A Jastrow factor for the transverse-field Ising model on an infinite chain of linked squares

Each site has a spin ½ with Pauli matrices X, Y, Z, and a string is a product of these. H is the sum of h over all shifts of the site numbers by multiples of 4. Enclose the ground-state energy per cell, e₀, for
  (a) h = −Z₁Z₂ − Z₁Z₃ − 3Z₂Z₄ − 3Z₃Z₄ + 2Z₄Z₅ − 4X₁ − X₂ − X₃ − 4X₄
  (b) h = −2Z₁Z₂ − 2Z₁Z₃ − 2Z₂Z₄ − 2Z₃Z₄ − 3Z₄Z₅ − 2X₁ − 2X₂ − 2X₃ − X₄

Bounds are rounded outwards (lower ones down, upper ones up). Percentages come from the rounded numbers as printed.

(a) Call a bond broken if its ZZ term is positive, and let ψ be the product of a factor x for each broken bond. No off-diagonal element of H is positive, so the least value of Hψ/ψ is a lower bound (Barta). Flipping a spin multiplies ψ by x for each of its bonds that breaks, and by 1/x for each that heals. Divide the size of each ZZ coupling into shares for its first and second site. Then Hψ/ψ is a sum over sites of a field term, the coefficient of X times those factors, and a bond term, the shares of the broken bonds minus those of the others. Each site can be minimized separately. Take
bond | x | shares of its two sites
1–2 | 4/5 | 3/4, 1/4
1–3 | 4/5 | 3/4, 1/4
2–4 | 2/3 | 1/2, 5/2
3–4 | 2/3 | 1/2, 5/2
4–5 | 4/5 | 1/2, 3/2
Each line names a site's bonds, up to shifts, and gives its field term plus its bond term for every pattern, in binary order with 1 for broken (00, 01, 10, 11 for two bonds):
  site 1 (4–5, 1–2, 1–3), x = (4/5, 4/5, 4/5), shares (3/2, 3/4, 3/4): −256/125 − 3, −16/5 − 3/2, −16/5 − 3/2, −5, −16/5, −5 + 3/2, −5 + 3/2, −125/16 + 3; least −631/125
  sites 2 (1–2, 2–4) and 3 (1–3, 3–4), x = (4/5, 2/3), shares (1/4, 1/2): −8/15 − 3/4, −6/5 + 1/4, −5/6 − 1/4, −15/8 + 3/4; least −77/60
  site 4 (2–4, 3–4, 4–5), x = (2/3, 2/3, 4/5), shares (5/2, 5/2, 1/2): −64/45 − 11/2, −20/9 − 9/2, −16/5 − 1/2, −5 + 1/2, −16/5 − 1/2, −5 + 1/2, −36/5 + 9/2, −45/4 + 11/2; least −623/90
So e₀ ≥ −631/125 − 77/60 − 77/60 − 623/90 ≥ −14.5369.

For an upper bound, start from the uniform mixture with Z₁Z₂ = Z₁Z₃ = Z₃Z₄ = 1, Z₄Z₅ = −1, repeated every four sites. With c = cos θ and s = sin θ, U = exp(iθG/2) has U†PU = cP + i·sPG if P anticommutes with G. Apply U, with all its repeats, in turn for
  G = Y₁Z₂, c₁ = 21/29, s₁ = −20/29
  G = Z₃Y₄, c₂ = 15/17, s₂ = −8/17
Only products of the fixed strings have nonzero means in the starting state, so ⟨Z₁Z₂⟩ = ⟨Z₁Z₃⟩ = c₁ = 21/29, ⟨Z₂Z₄⟩ = ⟨Z₃Z₄⟩ = c₂ = 15/17, ⟨Z₄Z₅⟩ = −c₁c₂ = −315/493, ⟨X₁⟩ = −s₁ = 20/29, ⟨X₂⟩ = ⟨X₃⟩ = 0, ⟨X₄⟩ = −s₂ = 8/17. This gives ⟨h⟩ = −21/29 − 21/29 − 3·(15/17) − 3·(15/17) + 2·(−315/493) − 4·(20/29) − 4·(8/17) = −6242/493 ≤ −12.6612.

Hence −14.5369 ≤ e₀ ≤ −12.6612, a gap of 15% of the trial energy's depth below the spectrum's mean (at 0). A ring of 12 sites gives −12.810 (uncertified).

(b) Take
bond | x | shares of its two sites
1–2 | 3/5 | 1, 1
1–3 | 3/5 | 1, 1
2–4 | 3/5 | 3/2, 1/2
3–4 | 3/5 | 3/2, 1/2
4–5 | 3/4 | 1, 2
The site terms are
  site 1 (4–5, 1–2, 1–3), x = (3/4, 3/5, 3/5), shares (2, 1, 1): −27/50 − 4, −3/2 − 2, −3/2 − 2, −25/6, −24/25, −8/3 + 2, −8/3 + 2, −200/27 + 4; least −227/50
  sites 2 (1–2, 2–4) and 3 (1–3, 3–4), x = (3/5, 3/5), shares (1, 3/2): −18/25 − 5/2, −2 + 1/2, −2 − 1/2, −50/9 + 5/2; least −161/50
  site 4 (2–4, 3–4, 4–5), x = (3/5, 3/5, 3/4), shares (1/2, 1/2, 1): −27/100 − 2, −12/25, −3/4 − 1, −4/3 + 1, −3/4 − 1, −4/3 + 1, −25/12, −100/27 + 2; least −227/100
So e₀ ≥ −227/50 − 161/50 − 161/50 − 227/100 = −53/4 = −13.25.

For an upper bound, take these blocks side by side (unnormalized, with Z = 1 on ↑), repeated every four sites:
  |↑⟩ + 4|↓⟩ on site 2, with ⟨X₂⟩ = 8/17, ⟨Z₂⟩ = −15/17
  |↑⟩ + 4|↓⟩ on site 3, with ⟨X₃⟩ = 8/17, ⟨Z₃⟩ = −15/17
  |↑↓⟩ + |↓↑⟩ + 7|↓↓⟩ on sites 4 and 5, with ⟨X₄⟩ = ⟨X₅⟩ = 14/51, ⟨Z₄⟩ = ⟨Z₅⟩ = −49/51, ⟨Z₄Z₅⟩ = 47/51
A term's mean is the product of its parts' means in the blocks. This gives ⟨h⟩ = −2·(−49/51)·(−15/17) − 2·(−49/51)·(−15/17) − 2·(−15/17)·(−49/51) − 2·(−15/17)·(−49/51) − 3·(47/51) − 2·(14/51) − 2·(8/17) − 2·(8/17) − 14/51 = −3541/289 ≤ −12.2525.

Hence −13.25 ≤ e₀ ≤ −12.2525, a gap of 8.1% of the trial energy's depth below the spectrum's mean (at 0). A ring of 12 sites gives −12.334.